A sum of squares for the transverse-field Ising model on the complete bipartite graph of 2 + 3 sites

Each site has a spin ½ with Pauli matrices X, Y, Z, and a string is a product of these. Enclose the lowest eigenvalue E₀ of
  (a) H = Z₁Z₃ + Z₁Z₄ + Z₁Z₅ + Z₂Z₃ + Z₂Z₄ + Z₂Z₅ − X₁ − X₂ − X₃ − X₄ − X₅
  (b) H = −2Z₁Z₃ − 2Z₁Z₄ − 2Z₁Z₅ − 2Z₂Z₃ − 2Z₂Z₄ − 2Z₂Z₅ − 5X₁ − 3X₂ − 5X₃ − 5X₄ − 3X₅

Bounds are rounded outwards (lower ones down, upper ones up). Unless stated otherwise, percentages come from the rounded numbers as printed.

(a) Giving each term its own lowest eigenvalue, E₀ ≥ −11. The aim is to write the energy as a constant plus squares A†A, whose means cannot be negative. H is unchanged by the site permutations (3 4 5), (1 2) and (3 4). Average the ground state over the group that these generate, and write ≃ between operators that then have equal means. Then H ≃ 6Z₁Z₃ − 2X₁ − 3X₃. In A†A, two strings with real coefficients leave a cross term only if they commute, and a relative factor i reverses that. Take
  A₁ = 6 + 4Z₁Z₄ − 5X₄ − iY₁Z₄ + 2iZ₂Y₄
    A₁†A₁ = 82 + 48Z₁Z₄ − 60X₄ − 8X₁ + 16Z₁Z₂X₄ + 10Y₁Y₄ + 20Z₂Z₄ ≃ 82 + 68Z₁Z₃ − 60X₃ − 8X₁ + 16Z₁Z₂X₃ + 10Y₁Y₃
  A₂ = 8 + 8Z₁Z₅ − 4X₁ + 2iZ₁Y₃ − 2iZ₂Y₃ + 2iZ₁Y₄ − 2iZ₂Y₄ − 3iZ₁Y₅ − iZ₂Y₅ + Z₁Z₂
    A₂†A₂ = 171 + 128Z₁Z₅ − 64X₁ + 6Z₁Z₂ − 48X₅ − 16Z₁Z₂X₅ + 16Z₂Z₅ − 16Y₁Y₃ − 16Y₁Y₄ + 24Y₁Y₅ + 16Y₃Y₄ − 16Z₁Z₂Y₃Y₄ − 8Y₃Y₅ + 8Z₁Z₂Y₃Y₅ − 8Y₄Y₅ + 8Z₁Z₂Y₄Y₅ ≃ 171 + 144Z₁Z₃ − 64X₁ + 6Z₁Z₂ − 48X₃ − 16Z₁Z₂X₃ − 8Y₁Y₃
Let W = A₁†A₁ + A₂†A₂, and compare it with the energy term by term:
operator | coefficient in W | in 36H
Z₁Z₃ | 68 + 144 = 212 | 216
X₁ | −8 − 64 = −72 | −72
X₃ | −60 − 48 = −108 | −108
Z₁Z₂X₃ | 16 − 16 = 0 | 0
Y₁Y₃ | 10 − 8 = 2 | 0
Z₁Z₂ | 6 | 0
1 | 82 + 171 = 253 | 0
So 36H ≃ W − 253 + 4Z₁Z₃ − 2Y₁Y₃ − 6Z₁Z₂. As ⟨W⟩ ≥ 0 and no string's mean exceeds 1 in size, E₀ ≥ (−253 − 4 − 2 − 6)/36 = −265/36 ≥ −7.3612.

For an upper bound, take these blocks side by side (unnormalized, with Z = 1 on ↑):
  |↑⟩ + 5|↓⟩ on site 1, with ⟨X₁⟩ = 5/13, ⟨Z₁⟩ = −12/13
  |↑⟩ + 5|↓⟩ on site 2, with ⟨X₂⟩ = 5/13, ⟨Z₂⟩ = −12/13
  4|↑⟩ + |↓⟩ on site 3, with ⟨X₃⟩ = 8/17, ⟨Z₃⟩ = 15/17
  4|↑⟩ + |↓⟩ on site 4, with ⟨X₄⟩ = 8/17, ⟨Z₄⟩ = 15/17
  4|↑⟩ + |↓⟩ on site 5, with ⟨X₅⟩ = 8/17, ⟨Z₅⟩ = 15/17
A term's mean is the product of its parts' means in the blocks. This gives ⟨H⟩ = (−12/13)·(15/17) + (−12/13)·(15/17) + (−12/13)·(15/17) + (−12/13)·(15/17) + (−12/13)·(15/17) + (−12/13)·(15/17) − 5/13 − 5/13 − 8/17 − 8/17 − 8/17 = −1562/221 ≤ −7.0678.

Hence −7.3612 ≤ E₀ ≤ −7.0678, a gap of 4.2% of the trial energy's depth below the spectrum's mean (at 0). Numerically (uncertified) E₀ ≈ −7.1800, so the lower bound has 62% of the slack. Of the unrounded lower bound's slack in the ground state, in shares rounded to add up, the squares in turn hold 5%, 36%, and the leftover terms 59%.

(b) Term by term, E₀ ≥ −33. H is unchanged by the site permutation (3 4). Average the ground state over the group that this generates, and write ≃ between operators that then have equal means. Then H ≃ −4Z₁Z₃ − 2Z₁Z₅ − 4Z₂Z₃ − 2Z₂Z₅ − 5X₁ − 3X₂ − 10X₃ − 3X₅. Take
  A₁ = 10 − 2Z₁Z₃ − 3Z₂Z₃ − 10X₃ − Z₃Z₅
    A₁² = 214 − 40Z₁Z₃ − 60Z₂Z₃ − 200X₃ − 20Z₃Z₅ + 12Z₁Z₂ + 4Z₁Z₅ + 6Z₂Z₅
  A₂ = 6 − 2Z₁Z₅ − 2Z₂Z₅ − 5X₅
    A₂² = 69 − 24Z₁Z₅ − 24Z₂Z₅ − 60X₅ + 8Z₁Z₂
  A₃ = 6 − 2Z₁Z₃ − Z₁Z₅ − 5X₁ − Z₁Z₂
    A₃² = 67 − 24Z₁Z₃ − 12Z₁Z₅ − 60X₁ − 12Z₁Z₂ + 4Z₃Z₅ + 4Z₂Z₃ + 2Z₂Z₅
  A₄ = Z₃ + Z₄ + 2Z₅ − 4Z₂ + 4iY₂
    A₄†A₄ = 38 + 2Z₃Z₄ + 4Z₃Z₅ − 8Z₂Z₃ + 4Z₄Z₅ − 8Z₂Z₄ − 16Z₂Z₅ − 32X₂ ≃ 38 + 2Z₃Z₄ + 8Z₃Z₅ − 16Z₂Z₃ − 16Z₂Z₅ − 32X₂
Let W = 3A₁² + 3A₂² + 5A₃² + 5A₄†A₄:
operator | in W | in 60H
Z₁Z₃ | 3·(−40) + 5·(−24) = −240 | −240
Z₁Z₅ | 3·4 + 3·(−24) + 5·(−12) = −120 | −120
Z₂Z₃ | 3·(−60) + 5·4 + 5·(−16) = −240 | −240
Z₂Z₅ | 3·6 + 3·(−24) + 5·2 + 5·(−16) = −124 | −120
X₁ | 5·(−60) = −300 | −300
X₂ | 5·(−32) = −160 | −180
X₃ | 3·(−200) = −600 | −600
X₅ | 3·(−60) = −180 | −180
Z₃Z₅ | 3·(−20) + 5·4 + 5·8 = 0 | 0
Z₁Z₂ | 3·12 + 3·8 + 5·(−12) = 0 | 0
Z₃Z₄ | 5·2 = 10 | 0
1 | 3·214 + 3·69 + 5·67 + 5·38 = 1374 | 0
So 60H ≃ W − 1374 + 4Z₂Z₅ − 20X₂ − 10Z₃Z₄. Thus E₀ ≥ (−1374 − 4 − 20 − 10)/60 = −352/15 ≥ −23.4667.

For an upper bound, start from the state with X₁ = X₂ = X₃ = X₄ = X₅ = 1. With c = cos θ and s = sin θ, U = exp(iθG/2) has U†PU = cP + i·sPG if P anticommutes with G. Apply U in turn for
  G = Y₂Z₅, c₁ = 24/25, s₁ = 7/25
  G = Z₂Y₄, c₂ = 24/25, s₂ = 7/25
  G = Y₁Z₅, c₃ = 24/25, s₃ = 7/25
  G = Z₂Y₃, c₄ = 24/25, s₄ = 7/25
Only products of the fixed strings have nonzero means in the starting state, so ⟨Z₁Z₃⟩ = s₁s₃s₄ = 343/15625, ⟨Z₁Z₄⟩ = s₁s₂s₃ = 343/15625, ⟨Z₁Z₅⟩ = s₃ = 7/25, ⟨Z₂Z₃⟩ = s₄ = 7/25, ⟨Z₂Z₄⟩ = s₂ = 7/25, ⟨Z₂Z₅⟩ = s₁ = 7/25, ⟨X₁⟩ = c₃ = 24/25, ⟨X₂⟩ = c₁c₂c₄ = 13824/15625, ⟨X₃⟩ = c₄ = 24/25, ⟨X₄⟩ = c₂ = 24/25, ⟨X₅⟩ = c₁c₃ = 576/625. This gives ⟨H⟩ = −2·(343/15625) − 2·(343/15625) − 2·(7/25) − 2·(7/25) − 2·(7/25) − 2·(7/25) − 5·(24/25) − 3·(13824/15625) − 5·(24/25) − 5·(24/25) − 3·(576/625) ≤ −22.1468.

Hence −23.4667 ≤ E₀ ≤ −22.1468, a gap of 6.0% of the trial energy's depth below the spectrum's mean (at 0). Numerically E₀ ≈ −22.7367, so the lower bound has 55% of the slack. The squares hold 12%, 6%, 26%, 17%, and the leftover terms 39%.